Weighted clusters for the spin-1/2 Heisenberg model on a four-coordinated trigonal net, J = (1, 1)

Spins 1/2 sit on an infinite four-coordinated trigonal net. Its 3D cell has six sites (A1 to A6), and A2(0,0,−1) is A2 shifted by (0,0,−1) cells. Each cell's twelve bonds form two symmetry classes:
class 1, J₁ = 1: A1–A2, A1–A2(0,0,−1), A3–A4, A3–A4(0,0,1), A5–A6, A5–A6(0,0,−1) (making chains)
class 2, J₂ = 1: A1–A4(0,−1,2), A1–A5(0,−1,−1), A2–A3, A2–A6(1,0,1), A3–A6(1,0,−2), A4–A5 (making chains)
H = Σ J Sᵢ·Sⱼ counts each bond once, with ħ = 1. Bound the ground-state energy per site, e.

Bounds are rounded outwards (lower ones down, upper ones up), and a tiny safety margin can shift even round values. Unless stated otherwise, gaps and percentages come from the printed numbers.

Let c₁, c₂ be the means of ⟨S·S⟩ over each class. Then e = c₁ + c₂. Adding angular momenta shows 2c₁ + 2c₂ ≥ −3/2 on a four-arm star (A1, A2, A2(0,0,−1), A5(0,−1,−1), A4(0,−1,2)). Multiplying by 0.5 gives e ≥ −0.7500.

Any state bounds e from above. These repeat a unit along the given cell vectors, perhaps with commuting or disjoint gates on top, so that interval arithmetic can evaluate them on the infinite lattice.
optimized unit | repeated by | e ≤
24 unentangled spins | (1,1,1) (0,1,−1) (0,0,4) | −0.3854
24 spins with 48 commuting gates exp(−iθSᶻSᶻ), one a bond, in local axes | (1,1,1) (0,1,−1) (0,0,4) | −0.5232
one 14-site and one 10-site cluster | (1,0,1) (0,1,1) (0,0,4) | −0.4907
one 14-site and one 10-site cluster joined by six 4-site gates | (1,0,1) (0,1,1) (0,0,4) | −0.5302

For Anderson's cluster bound, spread one cell's total couplings, 6 for c₁ and 6 for c₂, over the matching terms in a cluster, to make an operator W. Averaged over its symmetry copies, ⟨W⟩ = 6e in the ground state, so e ≥ λ/6 for its lowest eigenvalue λ. The weights can be tuned, and other terms added with weights that cancel over equivalent places, since neither changes that average. These are six of 47 clusters tried with tuned weights, each the best trade-off of bound and simplicity in its size range, except V, picked as a weaker contrast:
I, A1 with its four neighbours: A1, A2, A2(0,0,−1), A5(0,−1,−1), A4(0,−1,2)
II, A1 with its four neighbours and two further sites: A1, A2, A2(0,0,−1), A5(0,−1,−1), A4(0,−1,2), A3, A6(1,0,0)
III, A1 with its four neighbours and six further sites: A1, A2, A2(0,0,−1), A5(0,−1,−1), A4(0,−1,2), A1(0,0,1), A1(0,0,−1), A3, A6(1,0,0), A3(0,0,−1), A6(1,0,1)
IV, A1 with its four neighbours and eight further sites: A1, A2, A2(0,0,−1), A5(0,−1,−1), A4(0,−1,2), A1(0,0,1), A1(0,0,−1), A3, A6(1,0,0), A4(0,−1,−1), A5(0,−1,2), A3(0,0,−1), A6(1,0,1)
V, a 9-site ring with four of its 18 neighbours: A1, A2, A1(0,0,1), A2(0,0,1), A3(0,0,1), A6(1,0,−1), A2(0,0,−2), A1(0,0,−1), A2(0,0,−1), A3, A6(1,0,0), A4(0,0,1), A5(1,0,0)
VI, a class-1 bond with its six neighbours and six further sites: A1, A2, A1(0,0,1), A2(0,0,−1), A3, A4(0,−1,2), A5(0,−1,−1), A6(1,0,1), A1(0,0,−1), A2(0,0,1), A5(0,−1,0), A6(1,0,0), A3(0,0,−1), A4(0,−1,3)

The table has certified lower bounds on e, with the number of free weights in brackets. The gap is from a row's best bound to the best trial state's energy, relative to that energy's magnitude, 0.5302.
cluster | sites | bonds by class | equal weights | tuned weights | added pair terms | added four-site terms | gap | seconds
I | 5 | 2+2 | −0.7501 | none free | none free | none free | 41% | <0.1
II | 7 | 2+4 | −0.8272 | −0.7501 (1) | −0.7501 (2) | none free | 41% | <0.1
III | 11 | 4+6 | −0.7475 | −0.7262 (3) | −0.7132 (13) | −0.7128 (109) | 34% | 9
IV | 13 | 4+8 | −0.7883 | −0.7196 (4) | −0.6993 (17) | not run | 32% | 2
V | 13 | 10+5 | −0.8211 | −0.7845 (6) | −0.7672 (24) | not run | 45% | 2
VI | 14 | 5+8 | −0.7446 | −0.7238 (5) | −0.6963 (27) | not run | 31% | 4
On VI, tuned weights close 9.7% of the gap from −0.7446 and added pair terms 13%. The 11 sites of III beat the 13 of V by 0.0544.

Number the sites of IV from 1 to 13. Each row's terms share its weight evenly.
for | terms | equal weight | mean in a ground state of that W | tuned weight
c₁ | 1–2, 1–3 | 3 | −0.331 | 4.5
c₁ | 2–6, 3–7 | 3 | −0.515 | 1.5
c₂ | 1–4, 1–5 | 1.5 | −0.229 | 2.7
c₂ | 2–8, 3–9 | 1.5 | −0.281 | 1.5
c₂ | 2–13, 3–12 | 1.5 | −0.281 | 1.5
c₂ | 4–10, 5–11 | 1.5 | −0.669 | 0.3
Equal weights let c₂ be −0.669 on 4–10 but −0.229 on the equivalent 1–4. Tuning gives these two terms the weights 0.15 and 1.4, and both means become −0.354 in a mixture of the tuned W's lowest states. For total Sᶻ = 1/2, 3/2, 5/2, 7/2, 9/2, W's lowest levels are −4.3184, −4.3184, −4.3184, −3.9676, −3.2979, and no other sector goes below the least of them. With these rounded weights, interval Cholesky factorization proves W ≥ −4.3184, so e ≥ −0.7198. The table's −0.7196 comes from a separate certificate, with the weights tuned to seven decimals.

That optimum still tells apart operators that the lattice makes equivalent. Added terms equalize the sets (a), (b) and (c) in turn, each the best of up to four tried, using six of the 13 further free weights.
set | added terms | mean just before its turn | weight
(a) | S·S on 1–10, 1–11 | 0.176 | −1.586
(a) | S·S on 4–5 | 0.238 | 0.819
(a) | S·S on 8–13, 9–12 | 0.250 | 0.767
(b) | S·S on 1–12, 1–13 | 0.202 | −0.901
(b) | S·S on 2–4, 3–5 | 0.215 | 0.357
(b) | S·S on 6–8, 7–9 | 0.240 | 0.544
(c) | S·S on 1–8, 1–9 | 0.197 | −0.902
(c) | S·S on 2–5, 3–4 | 0.217 | 0.358
(c) | S·S on 6–13, 7–12 | 0.249 | 0.544
The six earlier weights are now 4.556, 1.444, 3.27, 1.315, 1.316, 0.099. With this rounding, W ≥ −4.1986, so e ≥ −0.6998, a gain of 0.02. With unrounded weights, the three steps bring 69%, 9% and 22% of the gain. The table's −0.6993 comes from a separate certificate, with all 17 free weights tuned to seven decimals.

The best lower bound is the table's entry for VI with added pair terms, whose certificate isn't printed. So −0.6963 ≤ e ≤ −0.5302, which is 0.1448 to 0.3109 below the unentangled state's −0.3854. Diagonalizing 18 sites with periods (1,0,0) (0,1,0) (0,0,3) gives an uncertified −0.5834.
uncertified mean | optimum of cluster VI | best trial state | difference × coefficient in e
c₁ | −0.3153 | −0.3636 | −0.0483
c₂ | −0.3810 | −0.1666 | 0.2144
The last column adds up to 0.1661, which is cluster VI's gap.

Retuning cluster IV, without added terms, at other values of J₂ gives these bounds, beside its uncertified means:
J₂ | e ≥ | c₁ | c₂
0.25 | −0.5024 | −0.45 | −0.20
0.5 | −0.5615 | −0.43 | −0.27
0.75 | −0.6353 | −0.40 | −0.32
1.25 | −0.8116 | −0.34 | −0.38
1.5 | −0.9094 | −0.31 | −0.40
2 | −1.1165 | −0.27 | −0.43
Used as a trial state at another J₂, the original ground state has energy e + (c₂)(J₂ − 1), which can't be below that row's bound. Since e ≤ −0.5302, J₂ = 2 gives c₂ ≥ (−1.1165 + 0.5302)/1 ≥ −0.587 and J₂ = 0.25 gives c₂ ≤ (−0.5024 + 0.5302)/(−0.75) ≤ −0.037.